18 strictly correlated electrons in a dome-shaped cloud with a Gaussian core

In continuous three-dimensional space, 18 electrons have a density ρ that is the sum of a part ∝ exp(−r²), holding 1.5, and a part ∝ (1 − r²/36) for r < 6, holding 16.5. Pairs at distance d repel with w = 1/d. V is the least mean repulsion of any plan, a joint distribution of the 18 positions with density ρ.

Bounds on V are rounded outwards (lower ones down, upper ones up), and percentages come from the printed numbers unless stated otherwise.

A first bound uses only ∫r²ρ = 1.5·1.5 + 16.5·(108/7) = 7191/28. As Σ_{i<j} d² = 18Σ|r_i|² − |Σr_i|², the mean d² of the 153 pairs is at most (2/17)·(7191/28) ≈ 30.2, and since w is falling and convex in d², V is at least 153 times w at that d²: V ≥ 27.8.

Upper bounds. The mean number N(r) within r is 1, 2, … at r = 1.09, 1.60, 2.06, 2.44, 2.76, 3.03, 3.27, 3.50, 3.71, 3.91, 4.10, 4.30, 4.49, 4.69, 4.91, 5.14, 5.41. Cut ρ into 1800 thin shells of equal weight, deal them into 100 equally likely configurations, optimize each one's angles and rotate it at random. Placing electrons at N(r) = t, 1 + t, 2 + t, … for 0 < t < 1 gives V ≤ 33.157, the zigzag t, 2 − t, 2 + t, 4 − t, 4 + t, … gives 33.119, and annealing the deal gives 33.107 (11 s).

Lower bounds. Suppose w ≥ g = u(r) + u(r′) + Σ_{l≤L} K_l(r, r′) P_l(cos θ) at all radii and mutual angles θ, where each kernel K_l is positive semidefinite. Summed over all pairs and self-pairs, its term is a sum of squared multipole moments, which average at least those of ρ (zero for l > 0). So V ≥ 17∫ρu + ½∬ρρK₀ − ½Σ∫ρK_l(r, r). A semidefinite program finds g in 20 radial splines, and interval arithmetic checks it everywhere, lowering it slightly where needed. Gaps to the best plan are relative to its repulsion:
L | unknowns | V ≥ | gap | time | g at r = r′ = 3.7
0 | 210 | 23.673 | 28% | 5 s | 0.135
1 | 420 | 30.786 | 7.0% | 7 s | 0.191 + 0.084 cos θ
2 | 630 | 32.262 | 2.6% | 7 s | 0.208 + 0.112 cos θ + 0.038 P₂
3 | 840 | 32.913 | 0.59% | 10 s | 0.221 + 0.136 cos θ + 0.067 P₂ + 0.026 P₃
4 | 1050 | 33.052 | 0.17% | 12 s | 0.227 + 0.147 cos θ + 0.082 P₂ + 0.037 P₃ + 0.011 P₄
6 | 1470 | 33.074 | 0.10% | 17 s | 0.229 + 0.153 cos θ + 0.091 P₂ + 0.045 P₃ + 0.017 P₄ + 0.004 P₅
8 | 1890 | 33.075 | 0.097% | 23 s | 0.229 + 0.153 cos θ + 0.090 P₂ + 0.045 P₃ + 0.017 P₄ + 0.004 P₅
Terms of g under 0.0005 in size are left out.

So 33.075 ≤ V ≤ 33.107. What follows is uncertified. In the best plan, multipole fluctuations account for 2% of the unrounded gap (l = 1), 8% (l = 2), 12% (l = 3), 5% (l = 4) and 6% (l = 5). The rest is any other l, w − g on the plan's pairs, and discretization.

The bound's derivative approximates the Kantorovich potential v = δV/δρ; a trap −v would balance the repulsion. The last three columns are averages over the best plan, for an electron at r and for the count within r:
r | N(r) | ρ | v − v(5.8) | r² × outward force | distance to nearest neighbour | count's variance
0.56 | 0.20 | 0.24 | 2.73 | 0.09 | 2.1 | 0.2
0.87 | 0.61 | 0.17 | 2.62 | 0.32 | 2.0 | 0.2
1.8 | 2.42 | 0.052 | 2.14 | 1.82 | 2.2 | 0.7
2.6 | 4.47 | 0.037 | 1.68 | 4.01 | 2.7 | 0.5
3.1 | 6.28 | 0.033 | 1.38 | 5.71 | 2.7 | 1.6
3.5 | 8.02 | 0.030 | 1.14 | 7.13 | 3.0 | 0.7
3.9 | 9.96 | 0.026 | 0.916 | 8.50 | 3.1 | 0.6
4.3 | 12.00 | 0.022 | 0.699 | 9.78 | 3.3 | 1.1
4.6 | 13.53 | 0.019 | 0.544 | 10.66 | 3.4 | 1.3
5 | 15.43 | 0.014 | 0.350 | 11.71 | 3.6 | 1.4
5.6 | 17.51 | 0.0059 | 0.0823 | 12.97 | 3.7 | 0.4
5.8 | 17.87 | 0.0030 | 0 | 13.31 | 3.9 | 0.1

How closely the rounded series for g follow w at r = r′ = 3.7 (rounded and not yet lowered, they can slightly exceed it):
θ | w | L = 1 | L = 2 | L = 4 | L = 8
15° | 1.035 | 0.272 | 0.350 | 0.480 | 0.508
30° | 0.522 | 0.264 | 0.329 | 0.418 | 0.432
45° | 0.353 | 0.250 | 0.297 | 0.340 | 0.343
60° | 0.270 | 0.233 | 0.259 | 0.271 | 0.270
75° | 0.222 | 0.213 | 0.222 | 0.221 | 0.221
90° | 0.191 | 0.191 | 0.189 | 0.190 | 0.190
105° | 0.170 | 0.169 | 0.164 | 0.171 | 0.170
120° | 0.156 | 0.149 | 0.147 | 0.156 | 0.156
150° | 0.140 | 0.118 | 0.135 | 0.139 | 0.139
180° | 0.135 | 0.107 | 0.134 | 0.136 | 0.134

Each program's dual is a relaxed pair distribution. In any plan 18 + 2⟨Σ_{i<j} P_l(cos θ)⟩ is a mean square, but these distributions need to keep it nonnegative only for l ≤ L:
l | L = 1 | L = 2 | L = 4 | L = 8 | plan
1 | 0.2 | 0.05 | 0.1 | 0.1 | 0.1
2 | −130 | 1.5 | 0.5 | 0.4 | 0.5
3 | 42 | −125 | 4 | 4 | 4
4 | 124 | 122 | 4 | 6 | 6
5 | −12 | 10 | −29 | 1.0 | 2.1
6 | −63 | 96 | 95 | 41 | 48